23 + 12 unequal charges on the sphere S² with the logarithmic repulsion −ln r

35 classical particles lie on the unit sphere in ℝ³: 23 of kind A with charge q = 1 and 12 of kind B with charge q = 2. A pair at chord distance r has the energy qq′ times −ln r. Enclose the lowest total energy E₀.

Bounds are rounded outwards (lower ones down, upper ones up). Unless stated otherwise, gaps come from the printed bounds.

With t = x·y = 1 − r²/2, two unit charges have f(t) = −½ ln(2 − 2t). The zonal polynomials of S² are P₁ = t, P₂ = (3t² − 1)/2, P₃ = (5t³ − 3t)/2, P₄ = (35t⁴ − 30t² + 3)/8, … By the addition theorem, Σ_ij z_i z_j P_k(t_ij) ≥ 0 for any weights z.

First take z = q. Then any h = Σ c_k P_k ≤ f with c₁, c₂, … ≥ 0 gives E₀ ≥ [2209c₀ − 71h(1)]/2, as Σq = 47 and Σq² = 71. That is the Delsarte–Yudin problem for M = 2209/71 ≈ 31.113 equal particles. If their low multipoles vanished, a particle's partners would have Σ t^j = M⟨t^j⟩ − 1, with the uniform average ⟨t^j⟩, that is −1, 9.3709, −1, 5.2225, −1, 3.4447, … The best h of degree m touches f at the nodes t of their Gauss or Radau rule, with weights w, and proves 35.5 Σ w f. The table skips some m, and uses the unrounded t and w.
m | t (w) | f(t) | lower bound
1 | −0.033 (30.11) | −0.3629 | −388
2 | −1 (7.5), 0.288 (22.61) | −0.6931, −0.1771 | −326.8
3 | −0.594 (14.96), 0.520 (15.16) | −0.5796, 0.02040 | −296.8
4 | −1 (3.31), −0.320 (15.28), 0.625 (11.53) | −0.6931, −0.4855, 0.1433 | −286.1
5 | −0.786 (8.21), −0.049 (13.19), 0.700 (8.72) | −0.6366, −0.3707, 0.2549 | −280.07
9 | −0.955 (1.97), −0.706 (5.79), −0.240 (8.35), 0.311 (8.33), 0.773 (5.68) | −0.6819, −0.6138, −0.4542, −0.1606, 0.3958 | −276.15

A single h touches f at the same t for all pairs, whatever their charges. Instead give pairs of the kinds a and b their own h_ab = c_ab + Σ G_k[a, b] P_k ≤ f. If the matrices G_k are positive semidefinite, each multipole term T_k = ½ Σ_ij q_i q_j G_k[a_i, a_j] P_k(t_ij) is nonnegative, and E is a constant plus Σ_pairs qq′(f − h_ab) + Σ T_k. A certificate of degree 4, checked in interval arithmetic, is
h_AA = −0.23016 + 0.6647 P₁ + 0.2868 P₂ + 0.1375 P₃ + 0.0524 P₄
h_AB = −0.23115 + 0.6559 P₁ + 0.2753 P₂ + 0.1241 P₃ + 0.0427 P₄
h_BB = −0.23286 + 0.6473 P₁ + 0.2643 P₂ + 0.1124 P₃ + 0.0349 P₄
The G_k pass an exact positivity test, with determinants 5.6×10⁻⁵, 1.1×10⁻⁵, 5.4×10⁻⁵, 5.5×10⁻⁶. The constant is qq′c_ab for each pair, less ½q² Σ_k G_k[a, a] for each particle:
E₀ ≥ 253 × (−0.23016) + 552 × (−0.23115) + 264 × (−0.23286) − 11.5 × 1.1414 − 24 × 1.0589 = −285.84002.

Semidefinite programs give the best certificates. The middle columns are the dual optimum's nearest shell with at least 0.05 partners, as t (partners), and are uncertified.
degree | A around A | A around B | B around B | lower bound | seconds
1 | −0.01 (22) | −0.033 (23) | −0.056 (11) | −388 | 0.04
2 | 0.319 (17.07) | 0.288 (16.72) | 0.256 (8.56) | −326.7 | 0.07
4 | 0.667 (9.68) | 0.623 (7.44) | 0.578 (5.05) | −285.8 | 0.1
7 | 0.821 (5.36) | 0.757 (3.26) | 0.691 (3.67) | −275.911 | 0.2
10 | 0.85 (3) | 0.775 (4.66) | 0.685 (2.28) | −275.213 | 0.3
16 | 0.849 (3.19) | 0.781 (4.09) | 0.701 (2.32) | −275.1205 | 0.6
24 | 0.85 (2.65) | 0.781 (4.89) | 0.7 (1.68) | −275.1173 | 1.0

The best of 800 numerical descents (point group C1) has its nearest pairs in these ranges (up to four in a row).
pairs | t (partners) | energy of all such pairs
A around A | 0.88 to 0.83 (2.7), 0.65 to 0.42 (3.57), 0.34 to −0.08 (5.39), −0.14 to −0.39 (3.65) | −61.2305
A around B | 0.81 to 0.69 (4.67), 0.5 to 0.27 (3.92), 0.2 to −0.99 (14.42) | −134.4968
B around B | 0.72 to 0.67 (2), 0.33 to 0.2 (2.67), 0.11 (0.33), 0.001 to −0.28 (2) | −79.3148
So −275.1173 ≤ E₀ ≤ −275.0421. Relative to the correlation energy (the 68.57 saved over random positions), the gap is 1.6% with a single h of degree 9, and with matrices 165% at degree 1, 75% at 2, 16% at 4, 1.3% at 7, 0.25% at 10, 0.11% at 16 and 0.11% at 24.

From unrounded values, the last gap comes from f − h on AB pairs (22%), T₉ (14%), f − h on AA pairs (13%), T₅ (8%) and other terms, each no larger (43% in all). In the degree-24 certificate, the top eigenvectors of G₁, G₂, …, times the charges, weight a B 1.96, 1.87, 1.74, 1.57, 1.34, 1.07, 0.74, 0.34 times as much as an A, against the charge ratio 2.